A particle in a heptomino

A · · · ·
B · · · ·
C D E F G

A to G are unit squares. Bound the lowest eigenvalue λ of the continuum −∇² in the lettered region, with ψ = 0 on its walls. Which shared edges matter most to the lower bound?

Bounds are rounded outwards (lower ones down, upper ones up). Gaps and losses come from the printed bounds.

Enlarging the region lowers λ, so the enclosing 5×3 box gives λ ≥ π²(1/25 + 1/9) ≥ 1.491. Rounding it into a disc of the same area 7 also lowers it (Faber–Krahn), so λ ≥ 2.4048²π/7 ≥ 2.595. Along a wall-to-wall chord of length ℓ, the kinetic energy is at least π²/ℓ² per unit probability. Summed over the axis-parallel chords through a point, 1/ℓ² is 1/25 + 1/9 = 34/225 in C; 1/25 + 1 = 26/25 in D, E, F and G; 1/9 + 1 = 10/9 in A and B. So λ ≥ 34π²/225 ≥ 1.491.

The inscribed 5×1 rectangle CDEFG gives λ ≤ 26π²/25 ≤ 10.27. A better trial state mixes the normalized ground states of two rectangles, each extended by zero: u₁ on CDEFG (5×1, level 10.27) and u₂ on ABC (1×3, level 10.97). Where they overlap, (∫uᵢuⱼ, ∫∇uᵢ·∇uⱼ) is (0.0624, 0.0931) for u₁u₂. These are rounded to the safe side, and ψ = 2u₁ + u₂ has ∫ψ² ≥ 5.2496 and ∫|∇ψ|² ≤ 52.4224, so λ ≤ 9.986.

Hersch's method gives each shared edge its own number p, and adds p∫ψ² over that edge to the energy on one side and −p∫ψ² on the other, which changes nothing in total. Each square then separates into intervals with these Robin coefficients at their ends (∞ at walls), and λ is at least the lowest square's level. The table gives each interval's two coefficients and its ground state, with rounded constants and coordinates measured within the square, and adds up the exact levels, each rounded down.

square | x ends: ground state | y ends: ground state | level ≥
A | (∞, ∞): sin(πx) | (−1.4, ∞): sinh(1.14(1−y)) | 9.86 − 1.31 = 8.55
B | (∞, ∞): sin(πx) | (−1.1, 1.4): sinh(1.07(1−y) + 1.0) | 9.86 − 1.14 = 8.72
C | (∞, 1.1): sin(2.06x) | (∞, 1.1): sin(2.06y) | 4.24 + 4.24 = 8.48
D | (−1.1, 1.1): exp(−1.1x) | (∞, ∞): sin(πy) | −1.21 + 9.86 = 8.65
E | (−1.1, 1.1): exp(−1.1x) | (∞, ∞): sin(πy) | −1.21 + 9.86 = 8.65
F | (−1.1, 1.4): sinh(1.07(1−x) + 1.0) | (∞, ∞): sin(πy) | −1.14 + 9.86 = 8.72
G | (−1.4, ∞): sinh(1.14(1−x)) | (∞, ∞): sin(πy) | −1.31 + 9.86 = 8.55

Hence λ ≥ 8.48, set by C. Subdividing tightens this. Each row below uses the optimal p on its grid for the lower bound, and Rayleigh–Ritz with piecewise biquadratic functions for the upper one. Graded parts grow as 1:3:5:… from both ends.

parts per side | numbers p | functions | lower | upper | gap/upper | time
1 | 6 | 13 | 8.59 | 9.44 | 9.0% | 8 ms
2 equal | 40 | 81 | 8.78 | 9.31 | 5.7% | 20 ms
4 equal | 192 | 385 | 8.99 | 9.23 | 2.6% | 30 ms
8 equal | 832 | 1665 | 9.10 | 9.22 | 1.3% | 80 ms
8 graded | 832 | 1665 | 9.152 | 9.203 | 0.55% | 80 ms
16 graded | 3456 | 6913 | 9.186 | 9.201 | 0.16% | 0.4 s

The certificate's 8.48 closes 89% of the gap between Faber–Krahn's 2.595 and the upper bound 9.201.

The undivided squares give 8.598 with optimal p. Here one edge at a time is held at p = 0, a plain Neumann cut, and the others are re-optimized.

edge | size of its best p | λ ≥ | loss
B–C | 1.15 | 7.306 | 1.292
C–D | 1.13 | 7.311 | 1.287
A–B | 1.39 | 8.457 | 0.141
D–E | 1.13 | 8.469 | 0.129
E–F | 1.15 | 8.583 | 0.015
F–G | 1.39 | 8.596 | 0.002

The largest p, 1.39 at A–B (tied with one other), isn't the most needed: its two squares hold 23% of the best trial state, and those of B–C hold 69%.